Limits on short-range order in an alloy on the pyrochlore lattice

The infinite pyrochlore lattice has sites (0,0,0), (1,1,0), (1,0,1), (0,1,1), repeated with periods (2,2,0), (2,0,2) and (0,2,2), with metric R² = x² + y² + z². A fraction θ of the sites hold solute atoms (n = 1), and the rest host atoms (n = 0). Each symmetry class of pairs has a mean P = ⟨nᵢnⱼ⟩ and a Warren–Cowley parameter α = (P − θ²)/(θ − θ²).

class | R² | example | pairs per site
1 | 2 | (0,0,0) to (1,1,0) | 3
3 | 8 | (0,0,0) to (−2,2,0), no site at its midpoint | 3
4 | 10 | (0,0,0) to (−3,1,0) | 6

Bound α₄ from both sides, over all arrangements with (θ, α₁, α₃) = (2/5, 0, 0.1), (1/3, −0.25, −0.5), (1/2, 0.75, 0.8), (1/2, 0.7, 0.35) or (1/2, 0, −0.3).

An inequality that holds in every state of a small cluster can be averaged over all the cluster's symmetry images. That makes it a linear constraint on the moments (θ, P₁, P₃, P₄) in any configuration, periodic or not. Below, a, b, c, … are the values on a cluster's sites, in order, and brackets give the classes of their pairs. Coexisting domains of periodic structures attain any weighted mean of their moments.

For (2/5, 0, 0.1), P = (4 + 6α)/25.
On the regular tetrahedron a (0,0,0), b (1,1,0), c (1,0,1), d (0,1,1) [all pairs in class 1], the integer N = a+b+c+d has ⟨N⟩ = 4θ and ⟨N²⟩ = 4θ + 12P₁, so (N−1)(N−2) ≥ 0 gives L₁ = 1 − 4θ + 6P₁ ≥ 0.
P₁ = (4θ + L₁ − 1)/6 ≥ 1/10, so α₁ ≥ −1/4. Let I be solute atoms only where x − y − z ≡ 2 mod 4 (4-site cell, space group R-3m), with moments (1/4, 0, 1/4, 0). Let II be solute atoms only where z ≡ 0 mod 2 (4-site cell, space group Imma), with moments (1/2, 1/6, 1/2, 1/6). The mixture (2/5) I + (3/5) II attains it.
On (0,0,0), (1,1,0) [in class 1], L₂ = ⟨b(1−a)⟩ = θ − P₁ ≥ 0.
P₁ = θ − L₂ ≤ 2/5, so α₁ ≤ 1. Let III be the pure host, with moments (0, 0, 0, 0). Let IV be the pure solute, with moments (1, 1, 1, 1). The mixture (3/5) III + (2/5) IV attains it.

Now fix α₁ = 0, so that P₁ = 4/25.
On the equilateral triangle a (0,0,0), b (−2,2,0), c (−2,0,2) [all pairs in class 3], (a+b+c−1)(a+b+c−2) ≥ 0 gives L₃ = 1 − 3θ + 3P₃ ≥ 0.
P₃ = (3θ + L₃ − 1)/3 ≥ 1/15, so α₃ ≥ −7/18. Let V be solute atoms only at (0,0,0), (−3,1,0), (5,1,0), (2,2,0), (0,−3,1), (0,1,1), (3,2,1), (0,5,1), (1,3,2), (−1,0,3), (3,0,3), (0,0,4), with periods (2,2,4), (−2,4,2), (4,4,−4) (36-site cell, space group P3₂12), with moments (1/3, 1/18, 0, 5/36). Let VI be solute atoms only at (1,3,−2), (0,−1,−1), (1,2,−1), (0,0,0), (1,1,0), (1,0,1), (0,1,1), (1,−1,2), (0,2,2), (1,−2,3), (0,3,3), (0,4,4), with periods (4,0,0), (2,6,0), (2,0,6) (36-site cell, space group I4₁/amd), with moments (1/3, 5/27, 0, 2/27). Let VII be solute atoms only where 2x + y ≡ 0, 3 mod 4 (8-site cell, space group P4₁22), with moments (1/2, 1/6, 1/6, 1/6). The mixture (24/175) V + (81/175) VI + (2/5) VII attains it.
On (0,0,0), (−2,2,0) [in class 3], L₄ = ⟨b(1−a)⟩ = θ − P₃ ≥ 0.
P₃ = θ − L₄ ≤ 2/5, so α₃ ≤ 1. The mixture (6/25) III + (18/25) II + (1/25) IV attains it.

Now fix α₃ = 0.1, so that P₁ = 4/25 and P₃ = 23/125.
On the tetrahedron a (0,0,0), b (−3,1,0), c (−3,0,1), d (0,1,1) [ad, bc in class 1; ab, ac, bd, cd in 4], N = a+b+c+d has ⟨N⟩ = 4θ and ⟨N²⟩ = 4θ + 4P₁ + 8P₄, so (N−1)(N−2) ≥ 0 gives L₅ = 1 − 4θ + 2P₁ + 4P₄ ≥ 0.
P₄ = (4θ + L₅ − 1 − 2P₁)/4 ≥ 7/100, so α₄ ≥ −3/8. Let VIII be solute atoms only where x + y − z ≡ 0 mod 8 (8-site cell, space group R-3m), with moments (3/8, 1/4, 1/8, 0). The mixture (11/50) I + (9/25) VIII + (189/500) VII + (21/500) II attains it.
On a (4,0,0), b (1,1,0), c (2,2,0), d (1,0,1), e (4,1,1) [ae, bc, bd in 1; cd, ce in a further class 2, with R² = 6; ac in 3; ab, ad, be, de in 4], N = b+c+d−a−e has ⟨N⟩ = θ and ⟨N²⟩ = 5θ + 6P₁ − 2P₃ − 8P₄, so N(N−1) ≥ 0 gives L₆ = 2θ + 3P₁ − P₃ − 4P₄ ≥ 0.
P₄ = (2θ + 3P₁ − P₃ − L₆)/4 ≤ 137/500, so α₄ ≤ 19/40. Let IX be solute atoms only at (0,0,0), (2,2,0), (−1,3,0), (1,5,0), (1,−2,3), (−1,0,3), (2,1,3), (0,3,3), with periods (4,4,0), (4,−4,0), (2,0,6) (48-site cell, space group C2/c), with moments (1/6, 0, 0, 1/12). Let X be solute atoms only at (0,0,0), (1,5,0), (1,0,1), (3,2,1), (2,3,1), (0,5,1), (0,2,2), (1,3,2), with periods (2,0,2), (2,4,−2), (−2,4,2) (16-site cell, space group C2/c), with moments (1/2, 1/6, 1/6, 1/3). Let XI be solute atoms only at (0,1,−3), (−1,1,−2), (0,2,−2), (1,3,−2), (0,0,0), (1,1,0), (0,4,0), (1,5,0), (0,1,1), (1,4,1), (0,−1,3), (−1,0,3), (1,2,3), (0,3,3), (1,0,5), (0,2,6), with periods (2,−2,0), (4,4,0), (2,2,8) (32-site cell, space group Cmce), with moments (1/2, 5/24, 7/24, 1/3). The mixture (333/875) IX + (243/875) X + (36/125) XI + (47/875) IV attains it. These bounds on α₄ span 51% of a lone pair's range, −2/3 to 1.

For (1/3, −0.25, −0.5), P = (1 + 2α)/9, so P₁ = 1/18 and P₃ = 0.
On a (4,0,0), b (1,1,0), c (2,2,0), d (2,0,2), e (0,2,2), add these lines, whose means follow the arrows:
  −b − 2(a + c + d) → −7θ
  bc → P₁
  2(ac + ad + cd) + ce + de → 8P₃
  2ab → 2P₄
  bd − be → 0, in class 2
Over 2⁵ states the least sum is −2, so L₇ = 2 − 7θ + P₁ + 8P₃ + 2P₄ ≥ 0.
P₄ = (7θ + L₇ − 2 − P₁ − 8P₃)/2 ≥ 5/36, so α₄ ≥ 1/8. Pure V attains it.
On the sites of L₇, add:
  b − (c + d + e) → −2θ
  −bc → −P₁
  2(ac + ad + cd) + ce + de → 8P₃
  −2ab → −2P₄
  be − bd → 0, in class 2
Over 2⁵ states the least sum is −1, so L₈ = 1 − 2θ − P₁ + 8P₃ − 2P₄ ≥ 0.
P₄ = (1 − 2θ − P₁ + 8P₃ − L₈)/2 ≤ 5/36, so α₄ ≤ 1/8. Pure V attains it. That forces α₄ = 1/8.

For (1/2, 0.75, 0.8), P = (1 + α)/4, so P₁ = 7/16 and P₃ = 9/20.
On (3,−1,0), (0,0,0), (1,1,0) [bc in 1; ac in 3; ab in 4], (a+b−c)(a+b−c−1) ≥ 0 gives L₉ = θ − P₁ − P₃ + P₄ ≥ 0.
P₄ = P₁ + P₃ + L₉ − θ ≥ 31/80, so α₄ ≥ 11/20. The mixture (21/80) III + (3/20) I + (1/5) VIII + (31/80) IV attains it.
P₄ = (2θ + 3P₁ − P₃ − L₆)/4 ≤ 149/320, so α₄ ≤ 69/80. The mixture (53/160) III + (9/80) IX + (3/20) XI + (13/32) IV attains it. These bounds on α₄ span 16% of a lone pair's range, −1 to 1. They rule out α₄ = 0.

For (1/2, 0.7, 0.35), P = (1 + α)/4, so P₁ = 17/40 and P₃ = 27/80.
On the tetrahedron a (2,−1,1), b (1,0,1), c (0,0,0), d (−1,−1,0) [ab, bc, cd in 1; da in 4], one of a = b, b = c, c = d, d ≠ a must fail. Their failure rates obey 3(2θ − 2P₁) + (1 − 2θ + 2P₄) ≥ 1, or L₁₀ = 2θ − 3P₁ + P₄ ≥ 0.
P₄ = 3P₁ + L₁₀ − 2θ ≥ 11/40, so α₄ ≥ 1/10. Let XII be solute atoms only where 9x + 7y + z ≡ 0, 2, 8, 14, 16 mod 24 (24-site cell, space group C2/m), with moments (11/24, 1/3, 1/8, 1/12). The mixture (11/80) III + (9/20) VIII + (3/20) XII + (21/80) IV attains it.
On a (2,2,0), b (1,0,1), c (0,1,1), d (3,2,1), e (2,0,2) [ad, bc, be in 1; ab, ac, ce, de in 2; ae, bd in 3; cd in 4], N = a−b+c−d+e has ⟨N⟩ = θ and ⟨N²⟩ = 5θ − 6P₁ + 4P₃ − 2P₄, so N(N−1) ≥ 0 gives L₁₁ = 2θ − 3P₁ + 2P₃ − P₄ ≥ 0.
P₄ = 2θ − 3P₁ + 2P₃ − L₁₁ ≤ 2/5, so α₄ ≤ 3/5. Let XIII be solute atoms only at (0,0,0), (1,1,0), (1,0,1), (0,1,1), with periods (4,0,0), (0,4,0), (0,0,4) (16-site cell, space group P-43m), with moments (1/4, 1/8, 0, 1/8). Let XIV be host atoms only at (0,−1,−1), (4,−1,−1), (−1,0,−1), (−1,4,−1), (−1,−1,0), (0,0,0), (4,0,0), (1,1,0), (5,1,0), (0,4,0), (1,5,0), (5,5,0), (1,0,1), (5,0,1), (0,1,1), (4,1,1), (1,4,1), (0,5,1), (−1,5,2), (−1,−1,4), (0,0,4), (1,1,4), (2,−1,5), (1,0,5), (5,0,5), (0,1,5), (−1,2,5), (0,5,5), (2,0,6), (0,2,6), (0,0,8), (0,0,12), with periods (8,2,2), (2,8,2), (2,2,8) (108-site cell, space group R-3m), with moments (19/27, 11/18, 17/36, 1/2). The mixture (3/25) III + (2/5) XIII + (27/100) XIV + (21/100) IV only reaches 29/50. These bounds on α₄ span 25% of a lone pair's range, −1 to 1. They rule out α₄ = 0.

For (1/2, 0, −0.3), P = (1 + α)/4, so P₁ = 1/4 and P₃ = 7/40.
On a cluster of 12 sites, optimized weights (not listed), checked on all 2¹² states, give L₁₂ = 27 − 81θ + 17P₁ + 8P₃ + 56P₄ ≥ 0.
P₄ = (81θ + L₁₂ − 27 − 17P₁ − 8P₃)/56 ≥ 157/1120, so α₄ ≥ −123/280. Let XV be solute atoms only at (2,1,−1), (0,0,0), (1,1,0), (−2,2,0), (2,2,0), (2,−1,1), (1,0,1), (0,1,1), (−1,2,1), (1,−1,2), (−1,1,2), (0,2,2), (1,3,2), (−1,0,3), (3,0,3), (0,3,3), with periods (4,4,0), (4,0,4), (0,4,4) (32-site cell, space group R32), with moments (1/2, 5/16, 3/16, 1/8). Let XVI be solute atoms only at (0,0,0), (1,1,0), (1,5,0), (1,0,1), (0,1,1), (0,2,2), (1,2,3), (0,3,3), with periods (2,0,2), (2,4,−2), (−2,4,2) (16-site cell, space group P2/m), with moments (1/2, 3/8, 1/6, 1/8). The mixture (12/25) VII + (2/5) XV + (3/25) XVI only reaches −21/50.
On a (1,1,0), b (2,2,0), c (1,0,1), d (0,1,1), e (3,2,1), f (2,3,1), g (2,0,2), k (3,1,2), l (2,1,3) [ab, ac, ad, be, bf, cd, cg, ef, ek, gk, gl, kl in 1; ae, af, ag, bc, bd, bk, ck, cl, dg, eg, el, fk in 2; ak, bg, ce, df, dl, fl in 3; al, bl, cf, de, dk, fg in 4], N = a+b+c−d+e−f+g+k−l has ⟨N⟩ = 3θ and ⟨N²⟩ = 9θ + 12P₃ − 12P₄, so (N−1)(N−2) ≥ 0 gives L₁₃ = 1 + 6P₃ − 6P₄ ≥ 0.
P₄ = (1 + 6P₃ − L₁₃)/6 ≤ 41/120, so α₄ ≤ 11/30. Let XVII be solute atoms only at (−1,1,−6), (0,2,−6), (1,3,−6), (0,−1,−5), (1,2,−5), (1,0,−3), (0,1,−3), (1,4,−3), (0,5,−3), (−2,0,−2), (−1,1,−2), (0,2,−2), (1,3,−2), (0,0,0), (1,1,0), (0,4,0), (1,5,0), (1,0,1), (0,1,1), (1,4,1), (0,5,1), (−1,0,3), (0,3,3), (0,0,4), (1,1,4), (0,4,4), (1,5,4), (0,−1,7), (−1,0,7), (1,2,7), (0,3,7), (0,2,10), with periods (2,−2,0), (4,4,0), (2,2,16) (64-site cell, space group Cmce), with moments (1/2, 13/48, 11/48, 3/8). Let XVIII be solute atoms only where y ≡ 0, 3 mod 4 (8-site cell, space group P-4m2), with moments (1/2, 1/3, 1/6, 1/3). The mixture (9/20) X + (2/15) XVII + (5/12) XVIII only reaches 16/45. These bounds on α₄ span 40% of a lone pair's range, −1 to 1.

The searches whose results were kept took 3 s.